Exact dimer ground states of a spin-½ chain with two dimers per cell

Each cell n ∈ ℤ has spins aₙ, bₙ, cₙ and dₙ of length ½ (ħ = 1), in that order. With Tₙ = aₙ + bₙ and Uₙ = cₙ + dₙ,

H = D + λV, D = Σₙ [0.5 Tₙ² + 0.5 Uₙ²], V = Σₙ [dₙ·Tₙ + bₙ·Uₙ + bₙ₊₁·Uₙ + 2 cₙ₊₁·Uₙ].

Singlets on these dimers have energy 0. Bracket the range −λ₋ ≤ λ ≤ λ₊ in which no state is lower.

Bounds are rounded outwards (lower ones down, upper ones up), but values after ≈ are rounded to the nearest. Percentages come from the printed bounds.

If C is a spin, or a sum of spins, outside a dimer of total spin T, and has length at most ℓ, then −r T²/2 ≤ C·T ≤ ℓ T²/2, with r = 1 for ℓ = ½ and ℓ + 1 otherwise, the triplet being the worst case. H ≥ 0 as long as each dimer's term in D pays for its terms in λV.

For λ > 0, the terms of V, grouped by dimer, obey dₙ·Tₙ ≥ −Tₙ²/2 and (bₙ + bₙ₊₁ + cₙ₊₁)·Uₙ + cₙ₊₁·Uₙ ≥ −(5/2 + 1) Uₙ²/2, so λ₊ ≥ 2/7. H is also the sum of the translates of

0.5 T₂² + 0.43 U₁² + 0.07 U₂² + λ[d₂·T₂ + b₂·U₂ + b₂·U₁ + 2 c₂·U₁],

which on c₁…d₂ first turns negative at |λ| = 0.4878 for total spin 0, 0.4101 for 1 and 1.9452 for 2 (and no sooner for any other), so λ₊ ≥ 0.41.

Any state with ⟨λV⟩ < 0 wins once |λ| > ⟨D⟩/|⟨V⟩|. Trial states that gained little or nothing are left out. As a product state that repeats every cell, couple a₁ with b₁ to a singlet, so that ⟨a₁·b₁⟩ = −3/4; likewise d₁ with c₂. Per cell this has ⟨D⟩ = 3/4 and ⟨V⟩ = −3/2, so λ₊ ≤ 1/2. The best state of a finite run, with singlets elsewhere, gives λ₊ ≤ 0.4953 on a₁…d₃ (total spin 1). Matrix-product states of bond dimension χ give λ₊ ≤ 0.8801/1.8010 ≤ 0.4887 (χ = 4), 0.7937/1.7364 ≤ 0.4571 (χ = 8) and 0.7347/1.6230 ≤ 0.4527 (χ = 16). The shares printed above for c₁…d₂ are rounded, so its optimized bound below is higher. Sharing each term among its copies in a cluster, equally or optimally, gives these lower bounds on λ₊:

best cluster tried of each length | equal shares | optimized | short of 0.4527 by | time
c₁…d₂ | 0.344 | 0.411 | 9.2% | 0.02 s
c₁…a₃ | 0.344 | 0.411 | 9.2% | 0.02 s
a₁…d₂ | 0.318 | 0.411 | 9.2% | 0.05 s
c₁…c₃ | 0.311 | 0.430 | 5.0% | 0.08 s
c₁…d₃ | 0.379 | 0.434 | 4.1% | 0.2 s
c₁…a₄ | 0.379 | 0.434 | 4.1% | 0.7 s
c₁…b₄ | 0.372 | 0.434 | 4.1% | 5 s

So 0.434 ≤ λ₊ ≤ 0.4527. The lower bound comes from the row c₁…d₃, and the upper from the state with χ = 16, by separate certificates that are not printed.

For λ < 0, the terms of −V, grouped by dimer, obey −dₙ·Tₙ ≥ −(1/2) Tₙ²/2 and −(bₙ + bₙ₊₁ + cₙ₊₁)·Uₙ − cₙ₊₁·Uₙ ≥ −(3/2 + 1/2) Uₙ²/2, so λ₋ ≥ 1/2. H is also the sum of the translates of

0.5 T₂² + 0.375 U₁² + 0.125 U₂² + λ[d₂·T₂ + b₂·U₂ + b₂·U₁ + 2 c₂·U₁],

which on c₁…d₂ first turns negative at |λ| = 3.6650 for total spin 0, 0.6582 for 1, 0.6318 for 2 and 0.8000 for 3, so λ₋ ≥ 0.631.

As a product state that repeats every cell, couple d₁ + b₂ (spin 1) with a₂ to total spin ½, pointing up, so that, for example, ⟨d₁·a₂⟩ = −1/2, ⟨dᶻ₁⟩ = 1/3 and ⟨aᶻ₂⟩ = −1/6; point c₁ up. Per cell this has ⟨D⟩ = 7/6 and ⟨V⟩ = 19/12, so λ₋ ≤ 14/19 ≈ 0.7368. Finite runs give λ₋ ≤ 0.7344 on a₁…d₃ (total spin 2). Matrix-product states give λ₋ ≤ 1.2511/1.9356 ≤ 0.6464 (χ = 4) and 1.1879/1.8538 ≤ 0.6408 (χ = 8). The shares printed above for c₁…d₂ are rounded, so its optimized bound below is higher. Clusters give these lower bounds on λ₋:

best cluster tried of each length | equal shares | optimized | short of 0.6408 by | time
c₁…d₂ | 0.522 | 0.6332 | 1.2% | 0.03 s
c₁…a₃ | 0.522 | 0.6332 | 1.2% | 0.03 s
a₁…d₂ | 0.471 | 0.6343 | 1.0% | 0.06 s
c₁…c₃ | 0.5619 | 0.6355 | 0.83% | 0.09 s
c₁…d₃ | 0.553 | 0.6384 | 0.37% | 0.2 s
c₁…a₄ | 0.553 | 0.6384 | 0.37% | 0.8 s
c₁…b₄ | 0.562 | 0.6386 | 0.34% | 5 s

So 0.6386 ≤ λ₋ ≤ 0.6408. The lower bound comes from the row c₁…b₄, and the upper from the state with χ = 8, by separate certificates that are not printed.